Orientation of ²⁰⁵Tl¹⁹F in 50 kV/cm and 200 GW/cm²

Treat ²⁰⁵Tl¹⁹F as a rigid linear rotor with B = 6.597 GHz. A static field of 50 kV/cm acts on its dipole of 4.35 D, and a nonresonant laser of 200 GW/cm², polarized along that field, acts on its polarizability anisotropy of 2 Å³ (B3LYP/def2-TZVPPD). The coupling is 0.5034 GHz per D·kV/cm and 0.3163 GHz per Å³·GW/cm². In units of B, rounded, with constants dropped and nuclear spin ignored,

H = J² − 16.6 cos θ − 19.2 cos²θ,

where θ is the angle between axis and field. The angular momentum J has projection M = 1 on the field. Bound the lowest energy E in this sector, and its ⟨cos θ⟩. All claims are about this model, not about experiment.

Bounds, including derived ones and the tabulated min U and max U, are rounded outwards (lower ones down, upper ones up). Slacks come from the printed numbers.

Put c = cos θ and write the state's θ dependence as (1 − c²)^(1/2)f(c). Then H takes f to −(1 − c²)f″ + 4cf′ + (2 − 16.6c − 19.2c²)f. Dropping the derivatives gives E ≥ −33.80, from c = 1. The field-free state f = 1 has ⟨c⟩ = 0 and ⟨c²⟩ = 0.2, so E ≤ −1.84.

For f = exp(∫W dc) the local energy is

U = 2 − 16.6c − 19.2c² + 4cW − (1 − c²)(W′ + W²),

and Barta's inequalities put E between its least and greatest values on [−1, 1]. The least is concave in W, so finding a good polynomial W is a convex problem.

W = 4.15 gives U = −15.2225 − 1.9775c², with minima −17.200 at c = ±1.

W = 4.165 + 0.183c gives U ≈ −15.53023 − 1.46439c − 0.97126c² + 1.52439c³ + 0.03349c⁴, with minima −16.5280 at c = −1 and −16.5292 at c = 0.8.

W = 4.2352 + 0.18c − 0.0852c² gives U ≈ −16.116919 − 1.013472c + 0.326197c² + 1.044144c³ − 0.696537c⁴ − 0.030672c⁵ + 0.007259c⁶, with minima −16.48000 at c = −1, −16.47994 at c = 0.71 and −16.48000 at c = 1.

In the table, Ritz's upper bound uses a polynomial f of one degree more than W. Degree 25 gives E ≤ −16.47207821, which is 14.6 below the field-free state's energy. Slack is the distance from min U up to that bound, relative to 14.6. The moments are those of the dual optimum, an uncertified distribution on the lowest points of U.

degree of W | min U | slack | max U | Ritz | ⟨c⟩ | ⟨c²⟩ | time
0 | −17.20 | 5.0% | −15.2 | −9.4 | 0.000 | 1.000 | 30 ms
1 | −16.530 | 0.40% | −15.1 | −13.8 | 0.722 | 0.665 | 50 ms
2 | −16.4800 | 0.054% | −15.69 | −15.72 | 0.775 | 0.641 | 70 ms
3 | −16.47289 | 0.0056% | −16.03 | −16.31 | 0.783 | 0.638 | 100 ms
5 | −16.472102 | 0.00016% | −16.32 | −16.4695 | 0.784 | 0.637 | 200 ms
7 | −16.47207921 | 6.8×10⁻⁶% | −16.427 | −16.472064 | 0.784 | 0.637 | 300 ms

The state of degree 25 has ⟨c⟩ = 0.784 and ⟨c²⟩ = 0.637. Altogether −16.47207921 ≤ E ≤ −16.47207821, or about −108.7 GHz for ²⁰⁵Tl¹⁹F. Barta's lower bound is closer than Ritz's upper one in every row. The constant W = 16.6/4 would make U flat, and the bound exact, if the cos²θ coupling were W² ≈ 17.2 in place of 19.2.

E is concave in the coupling x = 16.6 of cos θ, with slope −⟨cos θ⟩. Lower bounds on either side (each from its own W), with the Ritz bound at x (rounded up), therefore enclose the slope. W of degree 0 gives E ≥ −17.4 at x = 6.6 and E ≥ −24.6 at 26.6, so (−17.4 + 16.4)/10 ≤ ⟨cos θ⟩ ≤ (−16.4 + 24.6)/10, or −0.10 ≤ ⟨cos θ⟩ ≤ 0.82. W of degree 1 gives E ≥ −14.39 at x = 13.6 and E ≥ −18.84 at 19.6, so (−14.39 + 16.47)/3 ≤ ⟨cos θ⟩ ≤ (−16.47 + 18.84)/3, or 0.693 ≤ ⟨cos θ⟩ ≤ 0.790. W of degree 7 gives E ≥ −16.4485672 at x = 16.57 and E ≥ −16.495594 at 16.63, so (−16.4485672 + 16.4720782)/0.03 ≤ ⟨cos θ⟩ ≤ (−16.4720782 + 16.495594)/0.03, or 0.78370 ≤ ⟨cos θ⟩ ≤ 0.78386. The mean dipole of ²⁰⁵Tl¹⁹F along the field is between 3.40909 and 3.40980 D.

Gaps and ratios use the printed bounds unless stated. Intermediate decimals and uncertified values are each rounded from full precision. The final lower bound is the table's at degree 7.